Local energies of the spin-(1, ½) Ising sawtooth chain with a field along x

Each cell n ∈ ℤ has spins aₙ and bₙ of lengths 1 and ½ (ħ = 1), and

H = Σₙ [−aᶻₙbᶻₙ − bᶻₙaᶻₙ₊₁ − aᶻₙaᶻₙ₊₁ − aˣₙ − bˣₙ].

Bound the ground-state energy per cell, e, by Barta's inequality with Jastrow functions.

Bounds are rounded outwards (lower ones down, upper ones and ⟨H⟩ up), but a fraction's decimal after ≈ is rounded to the nearest. Gaps come from the printed bounds.

No off-diagonal element in the z basis is positive. The ground state is then nonnegative, so for any ψ > 0, e is an average of the local energy Hψ/ψ per cell over configurations, and at least its minimum. For spins of length s and z component m, put ψ = φ Π √binomial(2s, s + m). A step from m to m ± 1 then contributes s ∓ m in place of a square root. A pattern lists the sites in the order a₁, b₁, a₂, … and repeats. In patterns, +, 0 and − are m = 1, 0 and −1.

For φ = 1 the local energy is −3.5 on +↑, −1.5 on +↓, −2.5 on +↑+↓ and −2 on +↑0↑, and a search of all patterns finds nothing lower than −3.5.

For φ = Πₙ u^((aᶻₙ)²), lowering aᶻₙ multiplies φ by u^(−2aᶻₙ + 1); lowering bᶻₙ, by 1 (with the values before the move).

pattern | local energy | at u = 7/3
+↑ | −2.5 − u⁻¹ | −2.9286
+↓ | −0.5 − u⁻¹ | −0.9286
0↑ | −0.5 − u | −2.8333
+↑+↓ | −1.5 − u⁻¹ | −1.9286
+↑0↑ | −1 − 0.5(u⁻¹ + u) | −2.3810

Each piece of the local energy depends on at most three consecutive spins, so a configuration is a path through overlapping words, and the lowest is a cycle. The table shows a few, including the lowest from a search of them all, the pattern +↑, so e ≥ −41/14 ≈ −2.9286.

For φ = Πₙ u^((aᶻₙ)²) v^(2 (aᶻₙbᶻₙ + bᶻₙaᶻₙ₊₁)), lowering aᶻₙ multiplies φ by u^(−2aᶻₙ + 1) v^(−2bᶻₙ₋₁ − 2bᶻₙ); lowering bᶻₙ, by v^(−2aᶻₙ − 2aᶻₙ₊₁).

pattern | local energy | at u = 7/4, v = 9/7
+↑ | −2 − u⁻¹v⁻² − 0.5v⁻⁴ | −2.5287
+↓ | −u⁻¹v² − 0.5v⁴ | −2.3109
0↑ | −0.5 − 0.5(uv⁻² + uv²) | −2.4757
+↑+↓ | −1 − u⁻¹ − 0.25(v⁻⁴ + v⁴) | −2.3461

With words of three spins, the search finds no cycle below the pattern +↑, so e ≥ −2.5287.

For φ = Πₙ u^((aᶻₙ)²) v^(2 (aᶻₙbᶻₙ + bᶻₙaᶻₙ₊₁)) w^(aᶻₙaᶻₙ₊₁), lowering aᶻₙ multiplies φ by u^(−2aᶻₙ + 1) v^(−2bᶻₙ₋₁ − 2bᶻₙ) w^(−aᶻₙ₋₁ − aᶻₙ₊₁); lowering bᶻₙ, by v^(−2aᶻₙ − 2aᶻₙ₊₁).

pattern | local energy | at u = 17/11, v = 23/17, w = 4/3
+↑ | −2 − u⁻¹v⁻²w⁻² − 0.5v⁻⁴ | −2.3481
+↓ | −u⁻¹v²w⁻² − 0.5v⁴ | −2.3415
0↑ | −0.5 − 0.5(uv⁻² + uv²) | −2.3366
+↑+↓ | −1 − u⁻¹w⁻² − 0.25(v⁻⁴ + v⁴) | −2.2762
+↑0↑ | −0.5 − 0.5(u⁻¹v⁻² + v⁻²) − 0.25(uv⁻²w⁻² + uv²w²) | −2.3259
+↑0↑+↓ | −1/3 − (2/3)u⁻¹w⁻¹ − (1/3)v⁻² − (1/6)(v⁴ + uv⁻²w⁻² + uv²w²) | −2.3147

With words of five spins, the search finds no cycle below the pattern +↑, so e ≥ −2.3481.

A matrix-product state of bond dimension 8 gives e ≤ −2.2919. Each row below optimizes one factor for every product of z components of its type and of even degree. Distances count places in the order above. The factors printed above were simplified, so a row of the same type can do better. A gap is the distance to −2.2919 as a fraction of |e| ≈ 2.2919.

products | factors | e ≥ | gap | some lowest patterns | ⟨H⟩ in ψ | time
one site | 1 | −2.915 | 27% | +↑, 0↑ | −1.207 | 0.01 s
pairs, distance ≤ 1 | 3 | −2.50001 | 9.1% | +↑, +↓, 0↑ | −1.704 | 0.01 s
pairs, distance ≤ 2 | 5 | −2.341 | 2.1% | +↑, +↓, −↓ | −2.034 | 0.01 s
pairs, distance ≤ 3 | 7 | −2.333 | 1.8% | +↑, −↓, +↑+↓ | −2.119 | 0.02 s
pairs, distance ≤ 4 | 9 | −2.328 | 1.6% | +↑, +↓, −↓ | −2.160 | 0.06 s
pairs, distance ≤ 5 | 11 | −2.326 | 1.5% | +↑, −↓, +↑+↑+↓ | not computed | 0.3 s
degree ≤ 4, distance ≤ 2 | 9 | −2.313 | 0.92% | +↑, 0↓, −↓ | −2.151 | 0.03 s
degree ≤ 4, distance ≤ 3 | 19 | −2.303 | 0.48% | +↑, +↓, 0↓ | −2.209 | 0.1 s

So local energies and that state give −2.303 ≤ e ≤ −2.2919. The lower bound comes from the optimized factors of the row “degree ≤ 4, distance ≤ 3”, by a separate certificate that is not printed. For comparison, locally translation-invariant density matrices on five spins give e ≥ −2.2933 (0.1 s), a gap of 0.0014, which is 7.9 times narrower than the 0.0111 of local energies. Altogether, with those density matrices, −2.2933 ≤ e ≤ −2.2919.